A conformal image of the disc, of degree 11 and with twofold symmetry

The region is the image of |z| < 1 under f = z + z³/3 + z⁵/5 + z⁷/7 + z⁹/12 + 3z¹¹/44. Bound the lowest eigenvalue λ of the continuum −∇² with a hard wall.

Bounds are rounded outwards (lower ones down, upper ones up). Gaps and percentages come from the printed bounds.

Here f′ = 1 + z² + z⁴ + z⁶ + 3z⁸/4 + 3z¹⁰/4. As (1 − z²)f′ = 1 − z⁸/4 − 3z¹²/4 has a positive real part, f is close-to-convex and so one-to-one (Kaplan). Pulled back to the disc, with z = r exp(iθ), the problem is −∇²ψ = λ|f′|²ψ. The area is π(1 + 1/3 + 1/5 + 1/7 + 1/16 + 9/176) ≤ 1.78983π, so with j = 2.4048255…, Faber–Krahn gives λ ≥ j²/1.78983 ≥ 3.231. The trial state 1 − r² gives λ ≤ 1/(1/6 + 1/60 + 1/210 + 1/504 + 1/1760 + 3/9152) ≤ 5.237. The torsion function solves −∇²w₁ = |f′|² term by term:

source | term of w₁ | ∫source×w₁/π
1 | (1 − r²)/4 | 0.1612588
r⁴ | (1 − r⁶)/36 | 0.0294752
r⁸ | (1 − r¹⁰)/100 | 0.0123949
r¹² | (1 − r¹⁴)/196 | 0.0068554
9r¹⁶/16 | (1 − r¹⁸)/576 | 0.0024535
9r²⁰/16 | 9(1 − r²²)/7744 | 0.0017007
2r² × cos 2θ | (r² − r⁴)/6 × cos 2θ | 0.0245198
2r⁶ × cos 2θ | (r² − r⁸)/30 × cos 2θ | 0.0105438
2r¹⁰ × cos 2θ | (r² − r¹²)/70 × cos 2θ | 0.0059086
3r¹⁴/2 × cos 2θ | (r² − r¹⁶)/168 × cos 2θ | 0.0028439
9r¹⁸/8 × cos 2θ | (r² − r²⁰)/352 × cos 2θ | 0.0014875
2r⁴ × cos 4θ | (r⁴ − r⁶)/10 × cos 4θ | 0.0065206
2r⁸ × cos 4θ | (r⁴ − r¹⁰)/42 × cos 4θ | 0.0036500
3r¹²/2 × cos 4θ | (r⁴ − r¹⁴)/120 × cos 4θ | 0.0017549
3r¹⁶/2 × cos 4θ | 3(r⁴ − r¹⁸)/616 × cos 4θ | 0.0012227
2r⁶ × cos 6θ | (r⁶ − r⁸)/14 × cos 6θ | 0.0022766
3r¹⁰/2 × cos 6θ | (r⁶ − r¹²)/72 × cos 6θ | 0.0010875
3r¹⁴/2 × cos 6θ | 3(r⁶ − r¹⁶)/440 × cos 6θ | 0.0007540
3r⁸/2 × cos 8θ | (r⁸ − r¹⁰)/24 × cos 8θ | 0.0005840
3r¹²/2 × cos 8θ | (r⁸ − r¹⁴)/88 × cos 8θ | 0.0004028
3r¹⁰/2 × cos 10θ | 3(r¹⁰ − r¹²)/88 × cos 10θ | 0.0001937

The last column adds up to m₁ ≤ 0.27789. The disc with the same torsional rigidity πm₁ has a lower level (Kohler-Jobin), so λ ≥ j²/√(8m₁) ≥ 3.8786. Iterate −∇²wₙ₊₁ = |f′|²wₙ exactly, with mₙ = ∫|f′|²wₙ/π and m₀ = area/π. Then wₙ has the energy m₂ₙ₋₁/m₂ₙ, an upper bound, and the variance m₂ₙ₋₂/m₂ₙ − (m₂ₙ₋₁/m₂ₙ)². From below, Payne–Rayner's (∫ψ)² ≥ (4π/λ)∫ψ² gives λ²ⁿ⁺¹ ≥ 4/m₂ₙ, and Temple can use λ₂ ≥ 6.46, twice Faber–Krahn's bound (Krahn–Szegő).

n | m₂ₙ₋₁ | m₂ₙ | variance | Payne–Rayner | Temple | upper | Temple's gap/upper | time so far
1 | 0.277889 | 0.0568919 | 7.60 | 4.1273 | 0.059 | 4.885 | 99% | 8 ms
2 | 0.0120453 | 0.00257137 | 0.182 | 4.3488 | 4.582 | 4.685 | 2.2% | 40 ms
3 | 0.000550471 | 0.000117974 | 0.024 | 4.4379 | 4.652 | 4.6661 | 0.30% | 0.2 s

The best mixtures of the first two, three and four iterates put λ in [4.606, 4.673], [4.6597, 4.6624] and [4.662237, 4.662252]. Against the last upper bound, Faber–Krahn is 31% too low, and Kohler-Jobin 17%.